Sums of squares for the gap of a 6-state chain with a matrix-product ground state

On an infinite chain with the states |0⟩, |1⟩, |2⟩, |3⟩, |4⟩, |5⟩, Ω has amplitudes ⋯A(s₁)A(s₂)⋯, where
A(0) = [[0,1,0], [0,0,−1], [0,0,0]]
A(1) = [[0,0,0], [1,0,0], [0,−1,0]]
A(2) = [[0,0,0], [1,0,0], [0,1,0]]
A(3) = [[2,0,0], [0,1,0], [0,0,2]]
A(4) = [[0,0,0], [0,0,0], [1,0,0]]
A(5) = [[0,1,0], [0,0,1], [0,0,0]]
In H = Σhᵢ, each h projects 2 adjacent sites on the kernel of their density matrix in Ω. Bound the bulk gap Δ.

All bounds are rounded outwards (lower ones down, upper ones up). The factor after “at least” comes from the printed bounds, and is rounded down.

The entries of A(s₁)A(s₂) give the 2-site states that occur in Ω:
(1,1): |01⟩ + |02⟩ + 4|33⟩ + |51⟩ + |52⟩
(1,2): |03⟩ + 2|30⟩ + 2|35⟩ + |53⟩
(1,3): −|00⟩ + |05⟩ − |50⟩ + |55⟩
(2,1): −|04⟩ + 2|13⟩ + 2|23⟩ + |31⟩ + |32⟩ + |54⟩
(2,2): |01⟩ − |02⟩ + |10⟩ + |15⟩ + |20⟩ + |25⟩ + |33⟩ − |51⟩ + |52⟩
(2,3): −2|03⟩ − |30⟩ + |35⟩ + 2|53⟩
(3,1): −|11⟩ − |12⟩ + |21⟩ + |22⟩ + 2|34⟩ + 2|43⟩
(3,2): −|13⟩ + |23⟩ − 2|31⟩ + 2|32⟩ + |40⟩ + |45⟩
(3,3): |10⟩ − |15⟩ − |20⟩ + |25⟩ + 4|33⟩
They span 9 of 36 dimensions. Products of length 2 span all 3×3 matrices and 3 sites have exactly 9 zero-energy states. So on any longer stretch those differ only by their end indices, and Ω is the infinite chain's only one. The range of h, split into the parts P that it does not mix, is the orthogonal complement, spanned by these orthogonal vectors (squared norms in brackets):
P₁: φ₁ = |14⟩ (1); φ₂ = |24⟩ (1); φ₃ = |41⟩ (1); φ₄ = |42⟩ (1); φ₅ = |44⟩ (1)
P₂: φ₆ = |00⟩ + |05⟩ (2); φ₇ = |50⟩ + |55⟩ (2); φ₈ = |00⟩ − |05⟩ − |50⟩ + |55⟩ (4)
P₃: φ₉ = |01⟩ − |52⟩ (2); φ₁₀ = |02⟩ − |51⟩ (2); φ₁₁ = |10⟩ − |25⟩ (2); φ₁₂ = |15⟩ − |20⟩ (2); φ₁₃ = |01⟩ − |02⟩ − |10⟩ − |15⟩ − |20⟩ − |25⟩ − |51⟩ + |52⟩ (8); φ₁₄ = 9|01⟩ + 7|02⟩ + 9|10⟩ − 7|15⟩ − 7|20⟩ + 9|25⟩ − 8|33⟩ + 7|51⟩ + 9|52⟩ (584)
P₄: φ₁₅ = |03⟩ − 2|30⟩ + 2|35⟩ − |53⟩ (10); φ₁₆ = 2|03⟩ − |30⟩ − |35⟩ + 2|53⟩ (10)
P₅: φ₁₇ = |04⟩ + |54⟩ (2); φ₁₈ = |40⟩ − |45⟩ (2); φ₁₉ = |04⟩ + |31⟩ + |32⟩ − |54⟩ (4); φ₂₀ = |13⟩ − |23⟩ + |40⟩ + |45⟩ (4); φ₂₁ = |04⟩ + |13⟩ + |23⟩ − |31⟩ − |32⟩ − |54⟩ (6); φ₂₂ = |13⟩ − |23⟩ − |31⟩ + |32⟩ − |40⟩ − |45⟩ (6)
P₆: φ₂₃ = |11⟩ − |12⟩ (2); φ₂₄ = |21⟩ − |22⟩ (2); φ₂₅ = |34⟩ − |43⟩ (2); φ₂₆ = |11⟩ + |12⟩ + |21⟩ + |22⟩ (4); φ₂₇ = |11⟩ + |12⟩ − |21⟩ − |22⟩ + |34⟩ + |43⟩ (6)

The transfer map E(X) = ΣA(s)XA(s)ᵀ is [[4,2,0], [2,1,2], [1,2,4]] on X₁₁,X₂₂,X₃₃, 2 on X₁₂ (likewise transposed), 4 on X₁₃ (likewise transposed) and 2 on X₂₃ (likewise transposed). From (x − 2)⁴(x − 4)²(x − 6)(x² − 3x − 2) = 0 its top eigenvalue is λ = 6, with left eigenvector L = diag(3, 2, 2) and right R = diag(2, 2, 3). The next in modulus is 4, so the correlation length is 2.47.

Upper bound. Superpose, with phases zˣ = e^(ikx), the states in which site x has B in place of A, where B(0) = e₃₂, B(1) = 0, B(2) = 0, B(3) = 2e₃₁, B(4) = 0, B(5) = e₃₂ in matrix units eᵢⱼ. A term of H feels only the copies with B under it, and each φ with N ≠ 0 contributes:
φ | N = ⟨φ|BA + zAB⟩ | tr(N†LNR)/‖φ‖²
φ₆ | −2ze₂₂ | 8
φ₇ | 2ze₂₂ | 8
φ₁₄ | −32ze₃₁ | 512/73
φ₁₅ | −4ze₂₁ | 32/5
φ₁₆ | −4ze₃₂ | 32/5
The sum 13072/365, over λ²tr(LR) = 576, is the energy per site: 817/13140 at k = 0. Copies 0,1,2,3 sites apart overlap by 1/4, 1/6, 1/9, 2/27, and the Fourier sum of all overlaps is the squared norm per site, 5/4. So Δ ≤ 0.0498. The single mode Σₓe^(ikx)(Oₓ − ⟨O⟩)Ω with O = |3⟩⟨4| and k = 0 gives 0.0852. Optimizing B on 1, 2 sites (45, 270 parameters, 0.2 s) gives Δ ≤ 0.0496, 0.0373 at k = 0.

Lower bounds. Let εₘ be the least nonzero level of m consecutive terms with open ends. Terms more than 1 apart commute, so their products are ≥ 0, and ‖h‖ ≤ 1. Squaring the block and adding its translates, as Knabe did, then gives Δ ≥ (mεₘ − 1)/(m − 1), which no length below makes positive. More flexibly, a semidefinite program makes Σᵢⱼhᵢhⱼ/(m − |i − j|) − γΣhᵢ/m + Y⊗1 − 1⊗Y ≥ 0 on the block, where Y acts on the excited states of m − 1 terms, within each class of strings that they connect. Over all translates Y cancels and only distant products are missing, so H² ≥ γH and Δ ≥ γ.
m | largest matrix | εₘ ≥ | unknowns in Y | γ | seconds
2 | 42 | 0.1738 | 71 | fails (≈ −0.60) | 0.1
3 | 224 | 0.0998 | 3092 | fails (≈ −0.026) | 16

So Δ ≤ 0.0373, and none of these lower bounds is positive. The level ε₃ exceeds Δ by a factor of at least 2.6. A ring of 5 sites has gap 0.0548 (uncertified), but these bounds are for the infinite chain.